Critical couplings of the tail 1/r⁴ + 1/r¹² outside a hard core, from Birman–Schwinger traces

In the continuum in three dimensions, H = −∇² − g v(r) (ħ = 1, mass ½), with v(r) = 1/r⁴ + 1/r¹² outside a hard core at r = 1, where the wavefunction vanishes. Bound states with ℓ = 0 appear at couplings g₁ < g₂ < …. Bound the first two from the sums Tₙ = Σⱼ gⱼ⁻ⁿ, then repeat for ℓ = 1 and for ℓ = 2.

Bounds are rounded outwards (lower ones down, upper ones up). Percentages come from the printed numbers.

At zero energy the decaying radial function is f/r, with f″ = −g v f and f(∞) = 1. It fits the core when the Jost function D(g) = f(1) vanishes. In f = Σ(−g)ⁿfₙ, with f₀ = 1, the step from v fₙ to fₙ₊₁ turns r^(−p) into r^(2−p)/((p − 2)(p − 1)). With D = Σ(−g)ⁿdₙ:

v f₀ = 1/r⁴ + 1/r¹²
f₁ = 1/(6r²) + 1/(110r¹⁰)
d₁ = 1/6 + 1/110 = 29/165 ≈ 0.1757576
v f₁ = 1/(6r⁶) + 29/(165r¹⁴) + 1/(110r²²)
f₂ = 1/(120r⁴) + 29/(25740r¹²) + 1/(46200r²⁰)
d₂ = 1/120 + 29/25740 + 1/46200 = 4271/450450 ≈ 0.009481629
d₃ ≈ 0.0002457529, d₄ ≈ 3.731853×10⁻⁶, d₅ ≈ 3.718366×10⁻⁸, d₆ ≈ 2.616378×10⁻¹⁰

Decimals are shown rounded, and later steps use unrounded values. D is the determinant Π(1 − g/gⱼ) of a positive kernel, so T₁ = d₁, T₂ = d₁T₁ − 2d₂, and so on by Newton's identities:

T₂ = 841/27225 − 4271/225225 = 394/33033 ≈ 0.011927466
T₃ = 11426/5450445 − 123859/74324250 + 13023229/17664396750 ≈ 0.0011671330
T₄ ≈ 0.00020513247 − 0.00011309182 + 0.000043192930 − 0.000014927412 ≈ 0.00012030617
T₅ ≈ 0.000012539624, T₆ ≈ 1.3105156×10⁻⁶

Positivity means Tₙ^(−1/n) < g₁ < Tₙ₋₁/Tₙ. By Bonferroni's inequalities, the first zero of D cut off at order n is a lower bound for odd n and an upper one for even n. A validated node count gives 9.559805 < g₁ < 9.559806, and brackets give each printed bound's relative error, from the middle of that interval.

n | Tₙ^(−1/n) | Tₙ₋₁/Tₙ | zero at order n
1 | 5.68 (41%) | none | 5.68 (41%)
2 | 9.15 (4.3%) | 14.74 (54%) | none
3 | 9.497 (0.66%) | 10.22 (6.9%) | 9.10 (4.8%)
4 | 9.548 (0.12%) | 9.71 (1.6%) | 9.618 (0.61%)
5 | 9.5574 (0.025%) | 9.595 (0.37%) | 9.5560 (0.040%)
6 | 9.55930 (0.0053%) | 9.5685 (0.091%) | 9.56000 (0.0020%)

Four traces also define a 2×2 Ritz problem, (T₁ − gT₂)(T₃ − gT₄) = (T₂ − gT₃)², or g² − 99.29824g + 864.1850 = 0. Its roots G₁ ≈ 9.6385 and G₂ ≈ 89.660 give g₁ ≤ 9.639, 1.9 times closer than T₃/T₄, and g₂ ≤ 89.7. Taking G₂⁻⁴ ≈ 1.55×10⁻⁸ out of T₄ raises that trace's bound from 9.54834 to g₁ ≥ 9.54865, which removes 2.7% of its error. Taking G₁⁻² ≈ 0.010764 out of T₂ gives g₂ ≥ 29.3, which is 20% below the node count's g₂ ≈ 36.716.

For ℓ = 1, the divisor is (p − 2)(p + 1):
v f₀ = 1/r⁴ + 1/r¹²
f₁ = 1/(10r²) + 1/(130r¹⁰)
d₁ = 1/10 + 1/130 = 7/65 ≈ 0.1076923
v f₁ = 1/(10r⁶) + 7/(65r¹⁴) + 1/(130r²²)
f₂ = 1/(280r⁴) + 7/(11700r¹²) + 1/(59800r²⁰)
d₂ = 1/280 + 7/11700 + 1/59800 = 3943/941850 ≈ 0.004186442
d₃ ≈ 0.00008479249, d₄ ≈ 1.056538×10⁻⁶
T₂ = 49/4225 − 3943/470925 = 19742/6122025 ≈ 0.003224750
T₃ = 19742/56847375 − 3943/8745750 + 7840433/30822041250 ≈ 0.0001508107
T₄ ≈ 0.000016241151 − 0.000013500227 + 9.131499×10⁻⁶ − 4.226151×10⁻⁶ ≈ 7.646272×10⁻⁶
Then g² − 176.1832g + 3053.195 = 0, so 19.017 ≤ g₁ ≤ 19.49 and, from T₂, 41.1 ≤ g₂ ≤ 157.

For ℓ = 2, the divisor is (p − 2)(p + 3):
v f₀ = 1/r⁴ + 1/r¹²
f₁ = 1/(14r²) + 1/(150r¹⁰)
d₁ = 1/14 + 1/150 = 41/525 ≈ 0.07809524
v f₁ = 1/(14r⁶) + 41/(525r¹⁴) + 1/(150r²²)
f₂ = 1/(504r⁴) + 41/(107100r¹²) + 1/(75000r²⁰)
d₂ = 1/504 + 41/107100 + 1/75000 = 5311/2231250 ≈ 0.002380280
d₃ ≈ 0.00003964045, d₄ ≈ 4.193418×10⁻⁷
T₂ = 1681/275625 − 5311/1115625 = 31354/23428125 ≈ 0.001338306
T₃ = 1285514/12299765625 − 217751/1171406250 + 262033099/2203415156250 ≈ 0.00003754813
T₄ ≈ 2.932330×10⁻⁶ − 3.185543×10⁻⁶ + 3.095730×10⁻⁶ − 1.677367×10⁻⁶ ≈ 1.165150×10⁻⁶
Then g² − 272.5837g + 7635.671 = 0, so 30.43 ≤ g₁ ≤ 31.7 and, from T₃, 54.5 ≤ g₂ ≤ 241.

In these two cases node counts give g₁ ≈ 19.092 and 30.666, and g₂ ≈ 54.843 and 75.312, so g₂/g₁ goes from 3.84 to 2.87 and 2.46. Bargmann's 1/T₁ now falls short of g₁ by 51% and 58%, and T₂^(−1/2) by 7.8% and 11%. These intervals don't order the second ℓ = 0 level and the first ℓ = 2 level, which the node count puts at g ≈ 36.716 and 30.666.